Ground-state bootstrap of coupled anharmonic modes

On the whole of ℝ⁴, with ħ = 1, H = ½(p_x² + p_y² + p_z² + p_w²) + V and
  V = x² + 0.1x⁴ + y⁴ + 0.25z⁴ + 0.5w² + 0.5w⁴ − 0.5y²w² − 0.5xyzw + 0.1xy².
Bound the ground energy E₀ on both sides.

Bounds, including derived ones, are rounded outwards (lower ones down, upper ones up). Widths, growth factors and percentages come from the printed numbers.

The ground state is invariant under (z, w) → (−z, −w) and (y, w) → (−y, −w). The partial derivatives of V are
  V_x = 0.4x³ − 0.5yzw + 0.1y² + 2x
  V_y = −0.5xzw + 4y³ − yw² + 0.2xy
  V_z = −0.5xyw + z³
  V_w = −0.5xyz − y²w + 2w³ + w
Stationarity, ⟨[H, O]⟩ = 0, gives
  O = xp_x: ⟨p_x²⟩ = 0.4⟨x⁴⟩ − 0.5⟨xyzw⟩ + 0.1⟨xy²⟩ + 2⟨x²⟩
  O = yp_y: ⟨p_y²⟩ = −0.5⟨xyzw⟩ + 4⟨y⁴⟩ − ⟨y²w²⟩ + 0.2⟨xy²⟩
  O = zp_z: ⟨p_z²⟩ = −0.5⟨xyzw⟩ + ⟨z⁴⟩
  O = wp_w: ⟨p_w²⟩ = −0.5⟨xyzw⟩ − ⟨y²w²⟩ + 2⟨w⁴⟩ + ⟨w²⟩
  O = p_x: 0.4⟨x³⟩ − 0.5⟨yzw⟩ + 0.1⟨y²⟩ + 2⟨x⟩ = 0
So E₀ = ⟨ε⟩, with ε = 0.3x⁴ − 1.5xyzw + 3y⁴ − 1.5y²w² + 0.75z⁴ + 1.5w⁴ + 0.25xy² + 2x² + w².

Every state has ⟨O†O⟩ ≥ 0, and the ground state also has ⟨O†[H, O]⟩ ≥ 0, as O cannot lower its energy. For O = ∂_x + W, with a polynomial W, these are ⟨P⟩ ≥ 0 and ⟨N⟩ ≥ 0, where
  P = xV_x + W² − W_x, N = ½V_xx − 2WV_x + 0.5|∇W|², and likewise in the other variables.

From below:
  O = ∂_x + 1.4x + 0.1y²: P₁ = 0.4x⁴ − 0.5xyzw + 0.01y⁴ + 0.38xy² + 3.96x² − 1.4
  O = ∂_y + 1.1y: P₂ = −0.5xyzw + 4y⁴ − y²w² + 0.2xy² + 1.21y² − 1.1
  O = ∂_z + 0.7z: P₃ = −0.5xyzw + z⁴ + 0.49z² − 0.7
  O = ∂_w + 1.1w: P₄ = −0.5xyzw − y²w² + 2w⁴ + 2.21w² − 1.1
  ε − 0.5P₁ − 0.5P₂ − 0.5P₃ − 0.5P₄ = 0.1x⁴ − 0.5xyzw + 0.995y⁴ − 0.5y²w² + 0.25z⁴ + 0.5w⁴ − 0.04xy² + 0.02x² − 0.605y² − 0.245z² − 0.105w² + 2.15
This equals 1.84 + Σ vᵀGv, where the positive pivots of G's Gaussian elimination show that it is a sum of squares:
  v = (w², z², y², x², 1), G = [0.5, −0.12, −0.25, 0, −0.0525; −0.12, 0.25, 0, 0, −0.1225; −0.25, 0, 0.995, −0.145, −0.3125; 0, 0, −0.145, 0.1, 0.01; −0.0525, −0.1225, −0.3125, 0.01, 0.31], pivots ≈ 0.50, 0.22, 0.85, 0.075, 0.019
  v = (zw, xy, y), G = [0.24, −0.25, 0; −0.25, 0.29, −0.02; 0, −0.02, 0.02], pivots ≈ 0.24, 0.030, 0.0065
Hence E₀ ≥ 1.84.

From above:
  O = ∂_x + 1.6x: N₅ = −1.28x⁴ + 1.6xyzw − 0.32xy² − 5.8x² + 2.28
  O = ∂_y + 2.9y: N₆ = 2.9xyzw − 23.2y⁴ + 5.8y²w² − 1.16xy² + 6y² − 0.5w² + 0.1x + 4.205
  O = ∂_z + 1.8z: N₇ = 1.8xyzw − 3.6z⁴ + 1.5z² + 1.62
  O = ∂_w + 2.2w: N₈ = 2.2xyzw + 4.4y²w² − 8.8w⁴ − 0.5y² − 1.4w² + 2.92
  −ε − 0.4N₅ − 0.2N₆ − 0.3N₇ − 0.3N₈ = 0.212x⁴ − 0.92xyzw + 1.64y⁴ − 0.98y²w² + 0.33z⁴ + 1.14w⁴ + 0.11xy² + 0.32x² − 1.05y² − 0.45z² − 0.48w² − 0.02x − 3.115
This equals −3.77 + Σ vᵀGv:
  v = (w², z², y², x², x, 1), G = [1.14, 0, −0.725, 0, 0, −0.24; 0, 0.33, 0, −0.23, 0, −0.225; −0.725, 0, 1.64, 0, 0.055, −0.525; 0, −0.23, 0, 0.212, 0, 0.14; 0, 0, 0.055, 0, 0.04, −0.01; −0.24, −0.225, −0.525, 0.14, −0.01, 0.655], pivots ≈ 1.1, 0.33, 1.2, 0.052, 0.037, 0.044
  v = (yw, xz), G = [0.47, −0.46; −0.46, 0.46], pivots ≈ 0.47, 0.0098
Hence E₀ ≤ 3.77.

Give weight 1 to x, y, z and w and weight 2 to each momentum. Both conditions, for all O up to a total weight, and stationarity, for products of two such O, form a semidefinite program in the moments. Its least and greatest ⟨H⟩ bound E₀, and its duals are checked exactly. The width between the bounds is relative to the zero-point energy, E₀ − min V ≈ 2.48.

constraints | free moments | lower | upper | width | seconds
⟨V⟩ with position moments only | 21 | −0.0001 | none | — | 0.05
weight 2, without ⟨O†[H, O]⟩ ≥ 0 | 20 | 1.89 | none | — | 0.07
weight 2 (19 operators) | 30 | 1.89 | 3.64 | 0.71 | 0.09
weight 3 (55 operators) | 110 | 2.4729 | 2.538 | 0.026 | 0.9
weight 4 (140 operators) | 274 | 2.478125 | 2.4793 | 4.7×10⁻⁴ | 23

Trial states give E₀ ≤ 2.4799 (Hartree product) and E₀ ≤ 2.478166 (15 oscillator states a variable). The bootstrap's upper bound passes the first at weight 4.

With constraints left out at weight 3, each bound's distance from the opposite end of the best interval, [2.478125, 2.478166], grows by the factor in brackets:

restriction | lower | upper
momenta appear in no product | 2.466 (×2.3) | 3.38 (×15)
no O above weight 2 mixes three variables | 2.4701 (×1.5) | 2.540 (×1.0)

The same constraints bound other means. The further columns are uncertified.

mean of | certified at weight 3 | a loose optimum at weight 2, without ⟨O†[H, O]⟩ ≥ 0 | Hartree product state
x | [−0.0157, −0.0099] | −0.019 | −0.013
x² | [0.3237, 0.3278] | 0.37 | 0.32
y² | [0.284, 0.311] | 0.47 | 0.30
z² | [0.436, 0.468] | 0.69 | 0.46
w² | [0.311, 0.329] | 0.46 | 0.32
x²y² | [0.092, 0.108] | 0.17 | 0.097
z²w² | [0.136, 0.178] | 0.32 | 0.15
y²w² | [0.093, 0.120] | 0.21 | 0.096
x⁴ | [0.307, 0.323] | 0.14 | 0.31

The covariance of x² and y² is in [−0.010, 0.017], which leaves its sign open. The variance of y is at least 0.284, so the dipole sum rule makes its polarizability at least 4 × 0.284² ≥ 0.322. A Gaussian with variances 0.32, 0.28, 0.44 and 0.31, centred at (−0.01, 0, 0, 0), gives E₀ ≤ 2.5111, above the best upper bound by 1.3% of the zero-point energy.